Counting the levels below a threshold: one C–H σ bond and one Li–C σ bond of methyllithium with its C–H5 bond stretched to 2.25 Å

Methyllithium (CH₃Li, SMILES [Li]C), with its C–H5 bond stretched from 1.09 to 2.25 Å. Bond lengths in Å: Li–C 1.92. We keep 4 electrons in 4 localized RHF/cc-pVDZ orbitals, and freeze the other 8. Filled in the mean field: 1 = σ(C–H5), 2 = σ(Li–C). Empty: 3 = σ*(Li–C), 4 = σ*(C–H5).
H = Σ h_pq E_pq + ½ Σ (pq|rs) (E_pq E_rs − δ_qr E_ps), where E_pq = a†_p↑ a_q↑ + a†_p↓ a_q↓. It is defined by these rounded integrals, in millihartree, with h_pq = h_qp and (pq|rs) = (qp|rs) = (rs|pq). Any others are small, and are set to zero.
h11 = −1249, h22 = −1572, h33 = −745, h44 = −1281, h12 = −70, h13 = 45, h14 = −161, h23 = 145, h24 = −40, h34 = 30
(11|11) = 415, (11|22) = 285, (11|33) = 218, (11|44) = 395, (22|22) = 586, (22|33) = 316, (22|44) = 425, (33|33) = 236, (33|44) = 263, (44|44) = 501
(12|12) = 15, (13|13) = 10, (14|14) = 133, (23|23) = 50, (24|24) = 39, (34|34) = 13
(11|12) = 14, (11|13) = −27, (11|14) = −53, (11|23) = −28, (11|24) = 25, (11|34) = 20, (22|12) = 11, (22|13) = −11, (22|14) = 118, (22|23) = −91, (22|24) = −4, (22|34) = −15, (33|12) = 7, (33|13) = −4, (33|14) = 38, (33|23) = −20, (33|24) = 2, (33|34) = −6, (44|12) = 15, (44|13) = −28, (44|14) = 54, (44|23) = −74, (44|24) = 18, (44|34) = 2
(12|13) = −1, (12|14) = 7, (12|23) = −4, (12|24) = 22, (12|34) = −7, (13|14) = 12, (13|23) = 4, (13|24) = −5, (13|34) = −1, (14|23) = −34, (14|24) = −2, (14|34) = −28, (23|24) = −4, (23|34) = 4, (24|34) = −11

How many triplet levels lie below 150, measured from the energy of |u20u⟩? Upper bounds on the levels give a least number, and lower bounds a greatest. The exact low levels and their states were computed first, by diagonalization. No proof relies on them, but they were used to pose the problem, and help to choose where to start, which bounds to try or keep and when to stop. A ket such as |uudu⟩ is the normalized, spin-adapted configuration with those occupations n1, n2, …, where u and d are single electrons that raise and lower the running spin by ½ (Condon–Shortley phases, creators in orbital order). Numbers are shown rounded, so 0.00 need not be exactly zero, and bounds are rounded outwards. Any number whose inputs aren't all shown comes from unrounded values, and a list of the lowest or largest may stop within a tie.

Setting up
E₁ ≤ E₂ ≤ … are the levels of H on the 15 triplet configurations of 4 electrons.
Measure energies from ⟨u20u|H|u20u⟩ = h11 + 2h22 + h44 + (22|22) + 2(11|22) + (11|44) + 2(22|44) − (12|12) − (14|14) − (24|24) = −1249 − 2·1572 − 1281 + 586 + 2·285 + 395 + 2·425 − 15 − 133 − 39 = −3460. The mean field of |u20u⟩, F_pq = h_pq + Σ_r n_r [(pq|rr) − ½(pr|rq)], has F11 = −158, F22 = −303, F33 = 306.5, F44 = 109, F12 = −36, F14 = 53.5, F23 = −42, F24 = −13.5 and F34 = 19, with the rest at most 0.5 in size.
The lowest diagonal energies:
  |u20u⟩ at 0
  ⟨2u0u|H|2u0u⟩ = F11 − F22 + ½(11|11) − (11|22) + ½(12|12) + ½(14|14) − ½(24|24) = −158 + 303 + ½·415 − 285 + ½·15 + ½·133 − ½·39 = 122 (σ(Li–C) → σ(C–H5))
  ⟨u2u0|H|u2u0⟩ = F33 − F44 + ½(44|44) − (33|44) − ½(13|13) + ½(14|14) + ½(34|34) = 306.5 − 109 + ½·501 − 263 − ½·10 + ½·133 + ½·13 = 253 (σ*(C–H5) → σ*(Li–C))
  |2uu0⟩ at 307
Two diagonal energies are below 150.

At least how many?
The eigenvalues of H in a trial space of selected configurations (Ritz values) bound the levels from above, in order. Select |u20u⟩, |2u0u⟩, |u2u0⟩ and |2uu0⟩. Their matrix's lower triangle:
  |u20u⟩: 0
  |2u0u⟩: 30, 122
  |u2u0⟩: 12, 7, 253
  |2uu0⟩: 7, 47, 38, 307
The lowest Ritz values are −7.5, 117.2, 235.2 and 337.1, so at least two levels lie below 150.
The next, at 235.2, belongs to 0.91|u2u0⟩ − 0.41|2uu0⟩ − 0.11|2u0u⟩ + 0.02|u20u⟩. A configuration outside the space, with the coupling r to it and lying Δ higher, should lower it by the gain √(Δ²/4 + r²) − Δ/2. The largest gains:
  |uuud⟩: r = 0.41·67 + 0.91·20 + 0.11·32 + 0.020·13 = 49, Δ = 266, gain 8.7
  |uu02⟩: r = 0.41·28 + 0.905·11 + 0.109·42 + 0.020 = 26.03, Δ = 80.8, gain 7.7
  |u0u2⟩: r = 0.905·39 + 0.11·34 − 0.41·2 + 0.020·4 = 38.3, Δ = 548, gain 2.7
  |02uu⟩: r = −0.91·92 − 0.41·7 + 0.020·27 − 0.11 = −86, Δ = 284, gain 24
  |0uu2⟩: r = −0.41·133 + 0.91·2 + 0.11·12 − 0.020·5 = −51.5, Δ = 437, gain 6.0
All the gains together would take it to 235 − 53 = 182. The exact levels agree that it stays above 150, so try to prove E₃ ≥ 150.

A lower bound on E₃
A short sum of squares and the bootstrap with a penalty were tried, without success. Gershgorin's theorem, with positive weights w, comes from a square (w_g c_f ± w_f c_g)² in the amplitudes of each two coupled configurations. Outside a chosen model space, it puts H above the diagonal matrix G_f = H_ff − R_f/w_f, with R_f = Σ |H_fg| w_g over the others outside. If the model space has m configurations, then by min-max level m + 1 is at least the lowest row G_f.
Take |u20u⟩ and |2u0u⟩ as the model space. Equal weights give:
  |u2u0⟩: 253 − (92 to |02uu⟩ + 39 to |u0u2⟩ + 38 to |2uu0⟩ + 135 to 9 others) = −51
  |2uu0⟩: 307 − (133 to |0uu2⟩ + 71.4 to |uduu⟩ + 67 to |uuud⟩ + 118.5 to 9 others) = −83
The other 11 rows are at least 19. So E₃ ≥ −83. No weights can lift every row above a configuration's second-order energy, the lowest root of t = H_ff − Σ H_fg²/(H_gg − t), since each neighbour g needs w_g ≥ |H_fg| w_f/(H_gg − t). The lowest root, for |2uu0⟩, is t = 307 − 133²/(672 − t) − 38²/(253 − t) − 71²/(401 − t) − … = 196. To reach a target t, start at w = 1 and keep raising each weight to the first whole number above R_f/(H_ff − t).
Try the target t = 150. Six rows fall short, the worst needing 304/103 = 3.0 for |u2u0⟩, 390/157 = 2.5 for |2uu0⟩ and 382/251 = 1.5 for |uduu⟩. The weights run away, as none can beat 112 (computed), the lowest level outside the model space if every coupling is made negative. With one more configuration in the model space, the most that weights could give (computed) is 150 for |u2u0⟩ and 178 for |2uu0⟩.
Take |u20u⟩, |2u0u⟩ and |2uu0⟩ as the model space. With more than two configurations it will need folding, so aim at 155 to leave room for that. The lowest root, for |u2u0⟩, is t = 253 − 92²/(519 − t) − 25²/(401 − t) − 39²/(783 − t) − … = 213.
Try the target t = 155. Three rows fall short, needing 266/98 = 2.7 for |u2u0⟩, 175/161 = 1.1 for |uu02⟩ and 311/246 = 1.3 for |uduu⟩. The weights settle at 9 for |u2u0⟩; 5 for |uduu⟩; 4 for |uu02⟩, |uudu⟩, |uuud⟩ and |02uu⟩; 2 for |uu20⟩, |0uu2⟩, |20uu⟩, |u0u2⟩ and |0u2u⟩; 1 elsewhere. For example:
  |u2u0⟩: 253 − (92·4 to |02uu⟩ + 25·5 to |uduu⟩ + 380 to 9 others)/9 = 156
  |uduu⟩: 401 − (76.8·4 to |uuud⟩ + 24.7·9 to |u2u0⟩ + 548 to 9 others)/5 = 185.5
So E₄ ≥ 155. That leaves at most three levels below 150.

Folding
Take |u20u⟩, |2u0u⟩ and |2uu0⟩ as the model space.
Take the target t = 150, the best for the fold below of ten that were tried, each raised by bisection as far as limited weights allow. Three rows fall short, needing 266/103 = 2.6 for |u2u0⟩, 175/166 = 1.1 for |uu02⟩ and 311/251 = 1.2 for |uduu⟩. The weights settle at 7 for |u2u0⟩; 4 for |uduu⟩; 3 for |uu02⟩, |uudu⟩, |uuud⟩ and |02uu⟩; 2 for |0uu2⟩, |20uu⟩ and |u0u2⟩; 1 elsewhere. For example:
  |u2u0⟩: 253 − (92·3 to |02uu⟩ + 25·4 to |uduu⟩ + 297 to 9 others)/7 = 157
Let i and j run over a model space, and on the span of the other configurations let H be at least a diagonal matrix with entries b_f > e. Completing the square in their amplitudes folds them into the effective Hamiltonian M_ij = H_ij − Σ_f H_if H_fj/(b_f − e) (Löwdin's partitioning). As H − e has no more negative eigenvalues than M − e, and M falls as e rises, level k is at least the lesser of e and M's k-th eigenvalue.
Fold into |u20u⟩, |2u0u⟩ and |2uu0⟩, with b_f = G_f and e = 150. The largest terms:
  |u2u0⟩: couplings 12, 7, 38; H_ff = 253, b_f − e = 6.9
  |uuud⟩: couplings 13, −32, −67; H_ff = 502, b_f − e = 45
  |uduu⟩: couplings 25, −11, −71; H_ff = 401, b_f − e = 35
  |uu02⟩: couplings 1, −42, −28; H_ff = 316, b_f − e = 5.3
  |02uu⟩: couplings 27, 1, 7; H_ff = 519, b_f − e = 4.6
Then:
  M11 = 0 − 27²/4.6 − 54²/50 − 12²/6.9 − … = −270
  M22 = 122 − 42²/5.3 − 32²/45 − 7²/6.9 − … = −264
  M33 = 307 − 38²/6.9 − 28²/5.3 − 71²/35 − … = −397
  M23 = 47 − 42·28/5.3 − 32·67/45 − 7·38/6.9 + … = −268
  M13 = 7 − 12·38/6.9 + 25·71/35 − 27·7/4.6 + … = −46
M's lower triangle:
  |u20u⟩: −270
  |2u0u⟩: 54, −264
  |2uu0⟩: −46, −268, −397
Its eigenvalues are −607, −291 and −33. That leaves at most three levels below 150.
A configuration with the coupling v to M's eigenvector costs the bound v²/(b_f − e), against a second-order estimate of v²/(H_ff − e). Moving it into the model space should save about the difference, but moving in a low configuration may instead raise every b_f.
The eigenvector for E₃ is (0.28, 0.75, −0.59). Candidates:
  |u2u0⟩: H_ff = 253, v = −13.8, cost 27, estimate 1.85
  |uduu⟩: H_ff = 401, v = 41.3, cost 49, estimate 6.8
  |uu02⟩: H_ff = 316, v = −14.8, cost 42, estimate 1.3
Moving in each pair, with a new scan of the targets for each:
  |u2u0⟩ and |uduu⟩, with t = 230: E₃ ≥ 145.2
  |u2u0⟩ and |uu02⟩, with t = 0.6 H_ff: E₃ ≥ 136.6
  |uduu⟩ and |uu02⟩, with t = 180: E₃ ≥ 154.2

Folding
Take |u20u⟩, |2u0u⟩, |2uu0⟩, |uduu⟩ and |uu02⟩ as the model space.
Take the target t = 180. One row falls short, needing 230/73 = 3.2 for |u2u0⟩. The weights settle at 5 for |u2u0⟩; 2 for |uudu⟩, |uuud⟩ and |02uu⟩; 1 elsewhere. For example:
  |u2u0⟩: 253 − (92·2 to |02uu⟩ + 20·2 to |uuud⟩ + 131 to 7 others)/5 = 182
Fold into |u20u⟩, |2u0u⟩, |2uu0⟩, |uduu⟩ and |uu02⟩, with b_f = G_f and e = 150. The largest terms:
  |20uu⟩: couplings 4, 27, −1, −49, −34; H_ff = 684, b_f − e = 232
  |u2u0⟩: couplings 12, 7, 38, −25, 11; H_ff = 253, b_f − e = 32
  |uuud⟩: couplings 13, −32, −67, 77, 33; H_ff = 502, b_f − e = 171
  |uudu⟩: couplings −54, 14, −22, −7.5, −33; H_ff = 382, b_f − e = 80
  |02uu⟩: couplings 27, 1, 7, −54, 5; H_ff = 519, b_f − e = 63
  |0uu2⟩: couplings −5, −12, 133, 50, −10; H_ff = 672, b_f − e = 291
Then:
  M11 = 0 − 54²/80 − 27²/63 − 50²/465 − … = −59
  M22 = 122 − 34²/154 − 32²/171 − 27²/232 − … = 100
  M33 = 307 − 133²/291 − 38²/32 − 67²/171 − … = 167
  M44 = 401 − 54²/63 − 77²/171 − 25²/32 − … = 280
  M34 = −71 + 67·77/171 + 38·25/32 − 133·50/291 + … = −32
M's lower triangle:
  |u20u⟩: −59
  |2u0u⟩: 40, 100
  |2uu0⟩: −18, 37, 167
  |uduu⟩: 50, 21, −32, 280
  |uu02⟩: −29, −33, −33, −22, 283
Its eigenvalues are −77, 85, 161, 282 and 321. That leaves at most two levels below 150.

Result
Exactly two levels lie below 150. Diagonalization gives E₁ = −24, E₂ = 104 and E₃ = 182 (computed).

A second case: one C–H σ bond and one Li–C σ bond of methyllithium with its C–H5 bond stretched to 1.30 Å

Methyllithium (CH₃Li, SMILES [Li]C), with its C–H5 bond stretched from 1.09 to 1.30 Å. Bond lengths in Å: Li–C 1.92. We keep 4 electrons in 4 delocalized RHF/cc-pVDZ orbitals, named by their main parts, and freeze the other 8. Filled in the mean field: 1 = σ(C–H5) + σ(Li–C), 2 = σ(C–H5) − σ(Li–C). Empty: 3 = σ*(Li–C), 4 = σ*(C–H5).
Now H has these integrals:
h11 = −1870, h22 = −1559, h33 = −882, h44 = −1198, h12 = 6, h13 = 174, h14 = −119, h23 = −161, h24 = −76, h34 = 150
(11|11) = 570, (11|22) = 426, (11|33) = 298, (11|44) = 534, (22|22) = 468, (22|33) = 305, (22|44) = 430, (33|33) = 249, (33|44) = 285, (44|44) = 575
(12|12) = 71, (13|13) = 37, (14|14) = 104, (23|23) = 36, (24|24) = 66, (34|34) = 20
(11|12) = 32, (11|13) = −62, (11|14) = 15, (11|23) = 62, (11|24) = −11, (11|34) = −67, (22|12) = −38, (22|13) = −59, (22|14) = 39, (22|23) = 56, (22|24) = 56, (22|34) = −22, (33|12) = −30, (33|13) = −32, (33|14) = 33, (33|23) = 19, (33|24) = 20, (33|34) = −13, (44|12) = 54, (44|13) = −52, (44|14) = −7, (44|23) = 66, (44|24) = 8, (44|34) = −63
(12|13) = 20, (12|14) = −42, (12|23) = −5, (12|24) = −26, (12|34) = −15, (13|14) = −41, (13|23) = −24, (13|24) = −23, (13|34) = 12, (14|23) = 6, (14|24) = 56, (14|34) = −1, (23|24) = 12, (23|34) = −11, (24|34) = 11

How many singlet levels lie below 650, measured from the energy of |2200⟩? Upper bounds on the levels give a least number, and lower bounds a greatest. Again the exact levels and states were used to pose the problem, and help to choose where to start, which bounds to try or keep and when to stop.

Setting up
E₁ ≤ E₂ ≤ … are the levels of H on the 20 singlet configurations of 4 electrons.
Measure energies from ⟨2200|H|2200⟩ = 2h11 + 2h22 + (11|11) + (22|22) + 4(11|22) − 2(12|12) = −2·1870 − 2·1559 + 570 + 468 + 4·426 − 2·71 = −4258. The mean field of |2200⟩ has F11 = −519, F22 = −310, F33 = 251 and F44 = 560, with the rest at most 1 in size.
The lowest diagonal energies:
  |2200⟩ at 0
  ⟨2ud0|H|2ud0⟩ = F33 − F22 − (22|33) + 2(23|23) = 251 + 310 − 305 + 2·36 = 328
  ⟨u2d0|H|u2d0⟩ = F33 − F11 − (11|33) + 2(13|13) = 251 + 519 − 298 + 2·37 = 546
  |2u0d⟩ at 572, |2020⟩ at 691
Four diagonal energies are below 650.

At least how many?
Select |2200⟩, |2ud0⟩, |u2d0⟩, |2u0d⟩, |2020⟩, |u20d⟩ and |20ud⟩. Their matrix's lower triangle:
  |2200⟩: 0
  |2ud0⟩: −1.4, 328
  |u2d0⟩: −1.4, −18, 546
  |2u0d⟩: 0, 47, −31, 572
  |2020⟩: 36, −53.7, 7.1, −15.6, 691
  |u20d⟩: 0, 27, −14, 58, 0, 753
  |20ud⟩: 17, −47, 26, 20, 62.2, 5, 836
The lowest Ritz values are −2.1, 308.4, 520.1, 576.8, 675.6 and 777.2, so at least four levels lie below 650.
The next, at 675.6, belongs to 0.89|2020⟩ − 0.37|20ud⟩ + 0.17|u20d⟩ − 0.15|2u0d⟩ + …. The largest gains:
  |2002⟩: r = 0.89·20 + 0.15·68 + 0.17·37 + 0.37·8.5 + … = 39, Δ = 519, gain 2.9
  |udud⟩: r = −0.89·36 − 0.37·65 + 0.097·23 + 0.15·7.1 + … = −51.7, Δ = 321, gain 8.1
  |u02d⟩: r = −0.89·71 + 0.37·30 + 0.17·36 − 0.15·24 + … = −53.2, Δ = 746, gain 3.8
  |0220⟩: r = 0.89·71 + 0.17·17 + 0.097·28 + 0.039·37 + … = 71, Δ = 565, gain 8.8
  |0022⟩: r = 0.895·104 − 0.37·58 = 72, Δ = 1346, gain 3.8
All the gains together would take it to 676 − 35 = 641. Add |0220⟩, |udud⟩, |0022⟩, |u02d⟩, |2002⟩ and |0u2d⟩. The lowest Ritz values are −7.0, 305.6, 509.8, 568.6, 649.9, 770.4 and 841.9, so at least five levels lie below 650.
The next, at 770.4, belongs to 0.93|u20d⟩ + 0.31|2u0d⟩ − 0.10|u2d0⟩ + 0.09|2ud0⟩ + …. The largest gains:
  |uudd⟩: r = 0.93·15 − 0.095·54 + 0.073·42 − 0.030·98 + … = 8.05, Δ = 287, gain 0.23
  |ud02⟩: r = −0.93·61 + 0.31·20 − 0.035·127 + 0.030·36 + … = −53.1, Δ = 493, gain 5.7
  |u0d2⟩: r = −0.31·52 − 0.93·12 + 0.073·89 − 0.096·66 + … = −35, Δ = 764, gain 1.6
  |0202⟩: r = −0.93·31 + 0.31·59 − 0.035·71 − 0.0076·104 + … = −14.1, Δ = 605, gain 0.33
  |0ud2⟩: r = 0.93·35 + 0.31·41 + 0.095·104 + 0.096·56 + … = 56.3, Δ = 911, gain 3.5
All the gains together would take it to 770 − 11 = 759. The exact levels agree that it stays above 650, so try to prove E₆ ≥ 650.

A lower bound on E₆
A short sum of squares and the bootstrap with a penalty were tried, without success.
Take |2200⟩, |2ud0⟩, |u2d0⟩, |2u0d⟩ and |2020⟩ as the model space. Equal weights give:
  |u20d⟩: 753 − (61 to |ud02⟩ + 37 to |2002⟩ + 36 to |u02d⟩ + 162 to 10 others) = 457
  |20ud⟩: 836 − (102 to |u0d2⟩ + 98 to |uudd⟩ + 71 to |02ud⟩ + 272 to 9 others) = 293
  |ud20⟩: 944 − (96 to |0220⟩ + 88.4 to |udud⟩ + 79.2 to |0022⟩ + 281 to 9 others) = 399
The other 12 rows are at least 403. So E₆ ≥ 293. The lowest root, for |u20d⟩, is t = 753 − 61²/(1263 − t) − 37²/(1195 − t) − 36²/(1422 − t) − … = 735.
Try the target t = 650. Five rows fall short, the worst needing 296/103 = 2.9 for |u20d⟩, 543/186 = 2.9 for |20ud⟩ and 545/294 = 1.9 for |ud20⟩. The weights run away, as none can beat 622 (computed). With one more configuration in the model space, the most that weights could give (computed) is 641 for |u20d⟩ and 687 for |20ud⟩.
Take |2200⟩, |2ud0⟩, |u2d0⟩, |2u0d⟩, |2020⟩ and |20ud⟩ as the model space. With more than five configurations it will need folding, so aim at 655 to leave room for that. The lowest root, for |u20d⟩, is t = 753 − 61²/(1263 − t) − 37²/(1195 − t) − 36²/(1422 − t) − … = 735.
Try the target t = 655. Four rows fall short, the worst needing 291/98 = 3.0 for |u20d⟩, 538/289 = 1.9 for |ud20⟩ and 556/402.5 = 1.4 for |uudd⟩. The weights settle at 10 for |u20d⟩; 8 for |ud20⟩; 6 for |uudd⟩; 5 for |udud⟩; 4 for |02ud⟩, |0220⟩ and |ud02⟩; 2 to 3 for 7 more. For example:
  |u20d⟩: 753 − (61·4 to |ud02⟩ + 36.8·3 to |2002⟩ + 610 to 10 others)/10 = 657
  |ud20⟩: 944 − (88·5 to |udud⟩ + 65·6 to |uudd⟩ + 1239 to 9 others)/8 = 685
So E₇ ≥ 655. That leaves at most six levels below 650.

Folding
Take |2200⟩, |2ud0⟩, |u2d0⟩, |2u0d⟩, |2020⟩ and |20ud⟩ as the model space. The weights chosen by a scan for the best fold leave a row below 653, with too little room to fold at 650. Bisection finds that weights of up to 10 can't reach 660.
Take the target t = 655, just above the threshold, with weights as large as it needs. Four rows fall short, the worst needing 291/98 = 3.0 for |u20d⟩, 538/289 = 1.9 for |ud20⟩ and 556/402.5 = 1.4 for |uudd⟩. The weights settle at 10 for |u20d⟩; 8 for |ud20⟩; 6 for |uudd⟩; 5 for |udud⟩; 4 for |02ud⟩, |0220⟩ and |ud02⟩; 2 to 3 for 7 more. For example:
  |u20d⟩: 753 − (61·4 to |ud02⟩ + 36.8·3 to |2002⟩ + 610 to 10 others)/10 = 657
Fold into |2200⟩, |2ud0⟩, |u2d0⟩, |2u0d⟩, |2020⟩ and |20ud⟩, with b_f = G_f and e = 650. The largest terms:
  |2002⟩: couplings 66, 16, 0, −68, 20, −8.5; H_ff = 1195, b_f − e = 45
  |u20d⟩: couplings 0, 27, −14, 58, 0, 5; H_ff = 753, b_f − e = 6.6
  |ud20⟩: couplings 34, −31, 64, −12, 2.8, −7; H_ff = 944, b_f − e = 35
  |uudd⟩: couplings 50, −54, 0, −2.4, 10, 98; H_ff = 1057.5, b_f − e = 41
  |udud⟩: couplings 17, −23, −44, −7.1, −36, 65; H_ff = 996.5, b_f − e = 19
  |0202⟩: couplings 104, 0, −1.4, 59, 0, 0; H_ff = 1375, b_f − e = 76
  |0u2d⟩: couplings 0, 41, −52, 37, −59, −20; H_ff = 1606, b_f − e = 32
Then:
  M11 = 0 − 104²/76 − 66²/45 − 50²/41 − … = −468
  M22 = 328 − 27²/6.6 − 54²/41 − 41²/32 − … = −79
  M33 = 546 − 64²/35 − 44²/19 − 52²/32 − … = 142
  M44 = 572 − 58²/6.6 − 68²/45 − 59²/76 − … = −174
  M24 = 47 − 27·58/6.6 − 41·37/32 + 16·68/45 + … = −268
M's lower triangle:
  |2200⟩: −467.6
  |2ud0⟩: 144.7, −79
  |u2d0⟩: −23.5, 154.2, 142.3
  |2u0d⟩: 33.63, −267.7, 200.6, −173.8
  |2020⟩: −13.3, 62, −231.8, 102.5, 304
  |20ud⟩: −101, 149, 94.6, 76, 65, 186
Its lowest eigenvalues are −656, −398.5, −12, 163 and 342. That leaves at most six levels below 650.
The eigenvector for E₆ is (0.00, −0.09, −0.63, −0.05, 0.76, −0.10). Candidates:
  |u20d⟩: H_ff = 753, v = 3.04, cost 1.4, estimate 0.090
  |ud20⟩: H_ff = 944, v = −34.1, cost 33, estimate 4.0
  |u02d⟩: H_ff = 1422, v = −48, cost 41, estimate 3.0
  |0022⟩: H_ff = 2022, v = 73, cost 20, estimate 3.9
Moving in each pair, with a new scan of the targets for each:
  |u20d⟩ and |ud20⟩, with t = 820: E₆ ≥ 666
  |u20d⟩ and |u02d⟩, with t = 660: E₆ ≥ 661
  |u20d⟩ and |0022⟩, with t = 0.5 H_ff + 200: E₆ ≥ 659
  |ud20⟩ and |u02d⟩, with t = 690: E₆ ≥ 671
  |ud20⟩ and |0022⟩, with t = 650: E₆ ≥ 654
  |u02d⟩ and |0022⟩, with t = 0.2 H_ff + 510: E₆ ≥ 649

Folding
Take |2200⟩, |2ud0⟩, |u2d0⟩, |2u0d⟩, |2020⟩, |20ud⟩, |ud20⟩ and |u02d⟩ as the model space.
Take the target t = 690. Two rows fall short, needing 244/63 = 3.9 for |u20d⟩ and 449/367.5 = 1.2 for |uudd⟩. The weights settle at 7 for |u20d⟩; 3 for |uudd⟩; 2 for |udud⟩, |2002⟩, |02ud⟩, |0220⟩, |ud02⟩ and |0202⟩; 1 elsewhere. For example:
  |u20d⟩: 753 − (61·2 to |ud02⟩ + 37·2 to |2002⟩ + 236 to 8 others)/7 = 691
Fold into |2200⟩, |2ud0⟩, |u2d0⟩, |2u0d⟩, |2020⟩, |20ud⟩, |ud20⟩ and |u02d⟩, with b_f = G_f and e = 650. The largest terms:
  |2002⟩: couplings 66, 16, 0, −68, 20, −8.5, 0, −17; H_ff = 1195, b_f − e = 112
  |u20d⟩: couplings 0, 27, −14, 58, 0, 5, 11, 36; H_ff = 753, b_f − e = 41
  |uudd⟩: couplings 50, −54, 0, −2.4, 10, 98, 65, −42; H_ff = 1057.5, b_f − e = 133
  |udud⟩: couplings 17, −23, −44, −7.1, −36, 65, 88, 11; H_ff = 996.5, b_f − e = 99
  |ud02⟩: couplings −79, 1, −11, 20, 0, −36, 20, 11; H_ff = 1263, b_f − e = 74
  |u0d2⟩: couplings 0, −56, 66, −52, 1.4, 102, −11, −89; H_ff = 1534, b_f − e = 360
  |0220⟩: couplings 37, −28, 41, 0, 71, 0, −96, −37; H_ff = 1241, b_f − e = 268
  |02ud⟩: couplings −58, 42, 30, −20, 0, 71, −36, 5; H_ff = 1201, b_f − e = 119
Then:
  M11 = 0 − 79²/74 − 66²/112 − 104²/361 − … = −208
  M22 = 328 − 104²/267 − 54²/133 − 27²/41 − … = 209
  M33 = 546 − 44²/99 − 66²/360 − 56²/267 − … = 474
  M44 = 572 − 58²/41 − 68²/112 − 59²/361 − … = 412
  M48 = 24 − 58·36/41 − 52·89/360 − 68·17/112 + … = −65
M's lower triangle:
  |2200⟩: −208.2
  |2ud0⟩: 39, 208.8
  |u2d0⟩: 4, 14, 474
  |2u0d⟩: 36, −6, 18, 412
  |2020⟩: 17, −45, −30, 2, 628
  |20ud⟩: −30, −17, 20, 47, 67, 619
  |ud20⟩: 11, 15, 127, −27, 34, −90, 762
  |u02d⟩: 43, −41, 47, −65, −20, 24, −70, 1306
Its lowest eigenvalues are −218, 205, 380, 412 and 574. That leaves at most five levels below 650.

Result
Exactly five levels lie below 650. Diagonalization gives E₁ = −26, E₂ = 292, E₃ = 497, E₄ = 540, E₅ = 638 and E₆ = 759 (computed).